Closed-walk bounds for the Γ-matrix Kitaev model on a bond-depleted square lattice, K = (1, 1, 3, 3)

Spins 3/2, each with five anticommuting Hermitian matrices Γ that square to 1, sit on an infinite square lattice with 1/6 of its bonds removed. Its 2D cell has six sites (A1, A2, B, C1, C2, D), and C2(−1,0) is C2 shifted by (−1,0) cells. Each cell's ten bonds form four symmetry classes:
class 1, K₁ = 1: A1–C2, A1–C2(−1,0), A2–C1, A2–C1(1,0) (making chains)
class 2, K₂ = 1: B–D, B–D(1,0) (making chains)
class 3, K₃ = 3: A1–B(0,1), A2–B (making three-site paths)
class 4, K₄ = 3: A1–C1, A2–C2 (making dimers)
A site uses a different Γ for each of its bonds in H = Σ K ΓᵢΓⱼ. Bound the ground-state energy per site, e, without assuming a flux sector.

Bounds are rounded outwards (lower ones down, upper ones up), and any percentage after “over” down. Gaps come from the printed bounds.

Kitaev's mapping turns H into free Majorana fermions with conserved bond signs uᵢⱼ = −uⱼᵢ = ±1. For the best signs, e = −⟨|ε|⟩/2, averaged over the eigenvalues ε of Mᵢⱼ = iKuᵢⱼ. Row sums show |ε| ≤ 8. The moments μₙ = ⟨εⁿ⟩ count closed walks, and odd loops cancel against their reverses. Let w₁, w₂, w₃, w₄, w₅, w₆, w₇ be the mean product of iu around these loops, from −1 (π flux) to 1:
w₁: A1–C1–A2–C2, two squares a cell
w₂: A2–B–D(1,0)–B(1,0)–A2(1,0)–C1(1,0), two hexagons a cell
w₃: A1–C2–A2–C1–A2(−1,0)–C2(−1,0), two hexagons a cell
w₄: A1–C1–A2(−1,0)–B(−1,0)–D–B–A2–C2, four octagons a cell
w₅: A1–C2–A2–B–D–B(−1,0)–A2(−1,0)–C2(−1,0), two octagons a cell
w₆: A1–C2–A1(1,0)–B(1,1)–A2(1,1)–C1(1,1)–A2(0,1)–B(0,1), one octagon a cell
w₇: A1–C2–A1(1,0)–C1(1,0)–A2–C1–A2(−1,0)–C2(−1,0), two octagons a cell
With ΣK² = 20 at A1, 20 at B, 11 at C1 and 2 at D,
  μ₂ = 14
  μ₄ = 372 + 24w₁
  μ₆ = 11288 + 1512w₁ + 36w₂ + 36w₃
  μ₈ = 362620 + 75696w₁ + 3408w₂ + 3840w₃ + 864w₄ + 432w₅ + 216w₆ + 48w₇

Cauchy–Schwarz gives e ≥ −√μ₂/2 ≥ −1.8709. An even polynomial that touches t = |ε| from above at 2 and 11/2 uses more:
  130196 + 46533t² − 1272t⁴ + 16t⁶ − 148500t = (t − 2)²(2t − 11)²(269 + 60t + 4t²) ≥ 0.
Averaging gives 148500⟨|ε|⟩ ≤ 489082 − 6336w₁ + 576w₂ + 576w₃, which is at most 496570, at w₁ = −1, w₂ = 1 and w₃ = 1. So e ≥ −49657/29700 > −1.6720.

For a trial sector, take u = 1 along each bond as listed, but −1 on A1–C2(−1,0), A2–C1 and B–D(1,0), repeated in every cell. Then w₁ = −1, w₂ = 1, w₃ = 1, w₄ = −1, w₅ = 1, w₆ = 1 and w₇ = −1, and this sector has μ₄ = 348 and μ₆ = 9848. Hölder's inequality gives e ≤ −√(μ₂³/μ₄)/2 ≤ −1.4040, and polynomials under |ε| of degree 8, 12 and 60 give −1.5270, −1.5436 and −1.5952. An uncertified band sum is −1.5969.

Any even polynomial above |ε| on [0, 8] bounds e from below once every loop is given its worst flux. A linear program picks one of each degree, and Sturm's theorem checks it. The last two columns describe the uncertified optimum, and like the gap they use the loop relations.
degree | loop types | e ≥ | with loop relations | relative gap to −1.5952 | touches at t | w₁, w₂, w₃, w₄
2 | 0 | −1.8709 | −1.8709 | 17% | 3.7 | –
4 | 1 | −1.7897 | −1.7897 | 12% | 3.3, 8.0 | −1
6 | 3 | −1.6713 | −1.6713 | 4.8% | 2.0, 5.4 | −1, 1, 1
8 | 7 | −1.6635 | −1.6622 | 4.2% | 1.8, 5.3, 8.0 | −1, 1, 1, −1
10 | 15 | −1.6347 | −1.6243 | 1.8% | 1.2, 3.9, 5.7 | −0.85, 1, 1, −0.85
12 | 47 | −1.6284 | −1.6175 | 1.4% | 1.0, 3.6, 5.6, 8.0 | −0.92, 1, 1, −0.92
14 | 136 | −1.6228 | −1.6087 | 0.85% | 0.8, 3.3, 5.2, 5.7 | −1.00, 1, 1, −1.00
Loops of types 1 and 4 merge into one of type 5, whose sign is their product. That relation requires −w₁ − w₄ − w₅ ≤ 1. Without the relations, the optimum at degree 8 has w₁ = −1, w₄ = −1 and w₅ = −1, which makes the left side 3.

The best lower bound is the table's entry for degree 14 with loop relations, from a separate polynomial that isn't printed. So −1.6087 ≤ e ≤ −1.5952. At degree 14 with the loop relations, w₁ ≥ −0.31 would force e ≥ −1.5949, so over 65% of those squares have π flux; and w₃ ≤ −0.36 would force e ≥ −1.5950, so over 32% of those hexagons have zero flux. The 0.0135 between the bounds is too wide for this energy argument to fix the sign of w₂ or w₃. Only w₁, w₂ and w₃ were tested in this way.